A moment bootstrap for the attractive Hubbard model on the triangular lattice at n = 3/5

Spin-½ electrons move on an infinite two-dimensional lattice. The bond vectors, in the lattice basis, are (1,0), (0,1), (1,1). Each site has six bonds.

  H = −Σ_bonds t T_ij + Σ_sites U d_i,

with T_ij = Σ_σ (c†_iσ c_jσ + h.c.), n_i = n_i↑ + n_i↓ and d_i = n_i↑ n_i↓. Here t = 1 and U = −8. There are n = 3/5 electrons per site, and e is the ground-state energy per site. Which families of operators raise the lower bound on e most?

Bounds on e are rounded outwards (lower ones down, upper ones up). Gaps and percentages come from the rounded bounds.

For any operators O_a, the matrix ⟨O_a† O_b⟩ is positive semidefinite. The expectation values (moments) of a ground state averaged over the symmetries of H obey this. So the least energy of all symmetric moments that do, and that have the given density, is a lower bound, which a sum of squares certifies. Sites are named by position, so 10 is the site at (1,0). The equation of motion
  [c↑(11), H] = −[c↑(00) + c↑(01) + c↑(10) + c↑(12) + c↑(21) + c↑(22)] − 8 n↓(11) c↑(11)
suggests which O to try.

Positive density matrices on single bonds, kept throughout, give e ≥ −4.9948. At that optimum the amplitudes g = ⟨c†_i↑ c_j↑⟩ around a site have Σg² = 6 × 0.2846² ≈ 0.486, above Pauli's limit ⟨n↑⟩(1 − ⟨n↑⟩) = 0.300 × 0.700 ≈ 0.210. Operators are taken from windows: those of radius 0 to 3, counted in bonds, around the site 00 hold 1, 7, 19 and 37 sites. Taking as O every c_i and c†_i in the largest window gives −4.2264. That optimum has Σg² = 6 × 0.170² ≈ 0.173. The site is empty, spin up, spin down or doubly occupied with probabilities 0.6737, 0.0263, 0.0263 and 0.2737, for which Cauchy–Schwarz allows 0.0263(√0.6737 + √0.2737)² ≈ 0.048, so no state has these moments. Adding b_iσ = (2n_i,−σ − 1)c_iσ gives −3.3459. With windows of radius 0, 1, 2 and 3 this bound is −4.9948, −3.4824, −3.3650 and −3.3459.

Upper bounds come from trial states. Uncorrelated sites, filled at random so as to minimize just the on-site terms, have energy −2.4. A BCS state (on-site pair amplitudes up to 0.36) gives e ≤ −3.0690. Separate strips holding 5/6 of the bonds, in matrix-product states of bond dimension 120, give e ≤ −3.0338. A gap is the distance from a lower bound to −3.0690, relative to the energy −2.4 + 3.0690 = 0.6690 gained over the uncorrelated sites.

Each round now tries every remaining family and keeps the best. One-site operators fill the window of radius 2, and the others that of radius 1, which has 12 bonds. Here a pair i, j is a bond; a triple i, j, k is any three connected sites; l is two bonds from i; ñ_i = n_i − 1; S is the spin. Adjoints and all spin components are included. The 4-site ρ is the density matrix of the sites 00 01 10 11. A ground state also has ⟨[H, O]⟩ = 0, which is tried for number-conserving O of low degree whose equation needs no new moments. Trials above a size limit were skipped. Each entry is the rise of the rounded lower bound, in percent of the distance 0.2769 from −3.3459 to the upper bound, and 0 stands for anything under 0.05.
family | new moments at first | round 1 | round 2 | round 3 | round 4 | round 5
{n_i, n_i², S_i, c†_i c_j} | 77 | 0 | 0.3 | 0 | 0.1 | 0.7
{c_i c_i, c_i c_j} | 30 | 0 | 0 | 0.1 | 0 | 0
ñ_i c_j | 78 | 6.4 | kept | kept | kept | kept
S_i c_j | 88 | 3.3 | 2.2 | 1.2 | not tried | not tried
c†_i c_j c_j | 79 | 1.5 | 14.1 | kept | kept | kept
S_i S_j | 16 | 0 | 0 | 0 | 0 | 0
S_i b_j | 88 | 2.3 | 1.6 | 0.1 | not tried | not tried
c†_i c_j c_k | 720 | 0.8 | 2.1 | 1.6 | kept | kept
ñ_i ñ_j c_k | 466 | 0 | 1.2 | 0.3 | not tried | not tried
c_i c_l | 15 | 0 | 0 | 0 | 0 | 0
S_i c_l | 107 | 0.6 | 0.2 | 0.2 | not tried | not tried
4-site ρ | 261 | 0 | 0.3 | 0.6 | 0.2 | 0.8
⟨[H, O]⟩ = 0 | 0 | no equations | no equations | no equations | 0.3 | kept
Once ñ_i c_j is in, the gain from c†_i c_j c_j grows from 1.5% to 14.1%. Once ñ_i c_j is in, the gain from c†_i c_j c_k grows from 0.8% to 2.1%. Most of what S_i b_j offered in round 2 is also supplied by c†_i c_j c_j.

In the ladder each row adds to those above it. The last columns are some uncertified means at one optimum. Sums and limits use their unrounded values.
added | moments | largest matrix | seconds for this solve alone | lower bound | gap | d_i | T_ij | S_i·S_j | Σg² | its Cauchy–Schwarz limit
bonds only | 10 | 4 | <0.1 | −4.9948 | 288% | 0.197 | 1.138 | −0.154 | 0.486 | 0.152
c_i | 24 | 37 | <0.1 | −4.2264 | 173% | 0.274 | 0.679 | −0.039 | 0.173 | 0.048
b_i | 52 | 74 | 0.1 | −3.3459 | 41% | 0.222 | 0.524 | −0.031 | 0.103 | 0.124
ñ_i c_j | 130 | 98 | 0.2 | −3.3281 | 39% | 0.219 | 0.526 | −0.031 | 0.104 | 0.128
c†_i c_j c_j | 225 | 122 | 0.5 | −3.2890 | 33% | 0.214 | 0.525 | −0.026 | 0.104 | 0.133
c†_i c_j c_k | 971 | 248 | 15 | −3.2846 | 32% | 0.214 | 0.525 | −0.039 | 0.103 | 0.134
⟨[H, O]⟩ = 0 | 971 | 248 | 14 | −3.2839 | 32% | 0.212 | 0.530 | −0.046 | 0.105 | 0.136
4-site ρ | 1168 | 248 | 19 | −3.2817 | 32% | 0.208 | 0.539 | −0.028 | 0.109 | 0.141
A spin with six neighbours has Σ_j S_i·S_j ≥ −2. In the row 'c_i', a site holds a spin with probability 0.053, which allows −0.106, yet the sum is −0.237. The later rows respect this to 0.01.

From the bound −3.2817 after round 5, leaving out c_i costs 0.3030; b_i costs 0.2406; c†_i c_j c_j costs 0.0381; ñ_i c_j costs 0.0260; c†_i c_j c_k costs 0.0056; ⟨[H, O]⟩ = 0 costs 0.0023; 4-site ρ costs 0.0022.

The gap 0.2127 of the best bound splits among the terms of H by the difference of their uncertified means:
term | coefficient per site | mean in the bound | in the best trial state | part of the gap
d_i | −8 | 0.20797 | 0.22282 | −0.1188
T_ij | −3 | 0.53928 | 0.42882 | 0.3314
These approximate parts add up to 0.2126.

Result: −3.2817 ≤ e ≤ −3.0690, a gap of 32%.